Frustrating spins 1 on a 9-site fragment of the face-centred cubic lattice

All 9 sites have spin s = 1. H = Σ J Sᵢ·Sⱼ over 16 bonds:
J = 1 on 1–4, 2–4, 3–4, 4–8, 5–6, 5–8, 7–8, 8–9
J = x on 1–2, 1–3, 2–3, 4–5, 4–7, 5–7, 6–8, 7–9
As x rises from 0, bound the first point x* at which the ground state's total spin changes.

Bounds are rounded outwards (lower ones down, upper ones up), and the intercepts and slopes of the states' lines are rounded up. Percentages come from the printed bounds.

Write H = A + xB. For x ≤ 0, Lieb–Mattis applies to the sublattices {1,2,3,6,8} and {4,5,7,9}, of spins 5×1 = 5 and 4×1 = 4, so S = 1. Let E be the lowest energy with S = 1, and F that of the other 9 sectors. Certified diagonalization (0.6 s) gives, at x = 0:
S | multiplets | energy ≥ | slope ⟨B⟩ ≤
0 | 232 | −9.606 | 6.473
1 | 603 | −10.359 | 7.221
2 | 750 | −10.152 | 6.893
3 | 672 | −9.783 | 6.358
4 | 468 | −9.048 | 5.853
The 5 sectors left out have energy ≥ −7.611.

Split B into solvable pieces, with S(…) summing spins:
  0.5 S(1,2,3)² ≥ 0
  0.5 S(4,5,7)² ≥ 0
  S₆·S₈ ≥ −1×(1 + 1) = −2
  S₇·S₉ ≥ −1×(1 + 1) = −2
Subtract the squares' s(s+1) terms, 3×2 = 6. So B ≥ −2 − 2 − 6 = −10. By Weyl, F ≥ −10.152 − 10x while E's state at x = 0 gives E ≤ −10.358 + 7.221x, so x* ≥ 0.206/17.221 ≥ 0.0119.

E and F are concave, so they lie above their chords and below their states' lines ⟨A⟩ + x⟨B⟩. The spin holds while one of E's lines is under F's chords, and has changed once one of F's lines is under E's chords. A coarse scan first finds the spin changed at x = 1, so start there.
x = 1: E ≥ −10.652 with line −4.317 − 6.333x, and F ≥ −11.121 (S = 0) with line −4.7 − 6.419x.
  −10.358 + 7.221x minus F's chord is −0.206 at 0 and 7.984 at 1, so x* ≥ 1×0.206/8.19 ≥ 0.025.
  −4.7 − 6.419x minus E's chord is 5.659 at 0 and −0.467 at 1, so x* ≤ 1×5.659/6.126 ≤ 0.93.
x = 0.5: E ≥ −8.273 with line −7.523 − 1.497x, and F ≥ −8.25 (S = 0) with line −6.243 − 4.011x.
  −10.358 + 7.221x minus F's chord is −0.206 at 0 and 1.5025 at 0.5, so x* ≥ 0.5×0.206/1.7085 ≥ 0.060.
  −4.7 − 6.419x minus E's chord is 0.3635 at 0.5 and −0.467 at 1, so x* ≤ 0.5 + 0.5×0.3635/0.8305 ≤ 0.72.
x = 0.3: E ≥ −8.4 with line −9.963 + 5.214x, and F ≥ −8.35 (S = 2) with line −9.677 + 4.428x.
  −10.358 + 7.221x minus F's chord is −0.206 at 0 and 0.1583 at 0.3, so x* ≥ 0.3×0.206/0.3643 ≥ 0.16.
x = 0.2: E ≥ −8.984 with line −10.252 + 6.345x, and F ≥ −8.864 (S = 2) with line −10.013 + 5.753x.
  [0, 0.2] is safe: at worst, where two of E's lines meet at 0.106/0.876, −9.484 < −9.373.
  [0.2, 0.3] is safe: at worst, at 0.3, −8.398 < −8.350.
  −9.963 + 5.214x minus F's chord is −0.0488 at 0.3 and 0.894 at 0.5, so x* ≥ 0.3 + 0.2×0.0488/0.9428 ≥ 0.31.
x = 0.4: E ≥ −8.1987 with line −8.2028 + 0.0107x, and F ≥ −8.183 (S = 0) with line −8.3744 + 0.4789x. That moves neither bound at this precision.
x = 0.35: E ≥ −8.2186 with line −8.4977 + 0.798x, and F ≥ −8.2288 (S = 0) with line −8.7051 + 1.3612x.
  −9.963 + 5.214x minus F's chord is −0.0488 at 0.3 and 0.0907 at 0.35, so x* ≥ 0.3 + 0.05×0.0488/0.1395 ≥ 0.317.
  −8.7051 + 1.3612x minus E's chord is 0.10326 at 0.3 and −0.01008 at 0.35, so x* ≤ 0.3 + 0.05×0.10326/0.11334 ≤ 0.346.
x = 0.33: E ≥ −8.2506 with line −9.8107 + 4.7279x, and F ≥ −8.2595 (S = 0) with line −8.8243 + 1.7117x.
  −9.8107 + 4.7279x minus F's chord is −0.04233 at 0.3 and 0.009007 at 0.33, so x* ≥ 0.3 + 0.03×0.04233/0.051337 ≥ 0.3247.
  −8.8243 + 1.7117x minus E's chord is 0.08921 at 0.3 and −0.008839 at 0.33, so x* ≤ 0.3 + 0.03×0.08921/0.098049 ≤ 0.3273.

So 0.3247 ≤ x* ≤ 0.3273. The width is 0.80% of the lower end, and Weyl's bound reached 3.7% of that end. To first order in x, S = 2 would cross at (−10.152 + 10.359)/(7.221 − 6.893) ≈ 0.631. Classical spins start to cant near 0.232. Further diagonalization finds a ground state with S = 0 at x = 0.328; S = 1 at x = 0.5; S = 0 at x = 1; S = 1 at x = 1.5; S = 0 at x = 2 and 3; S = 1 at x = 5 and 10.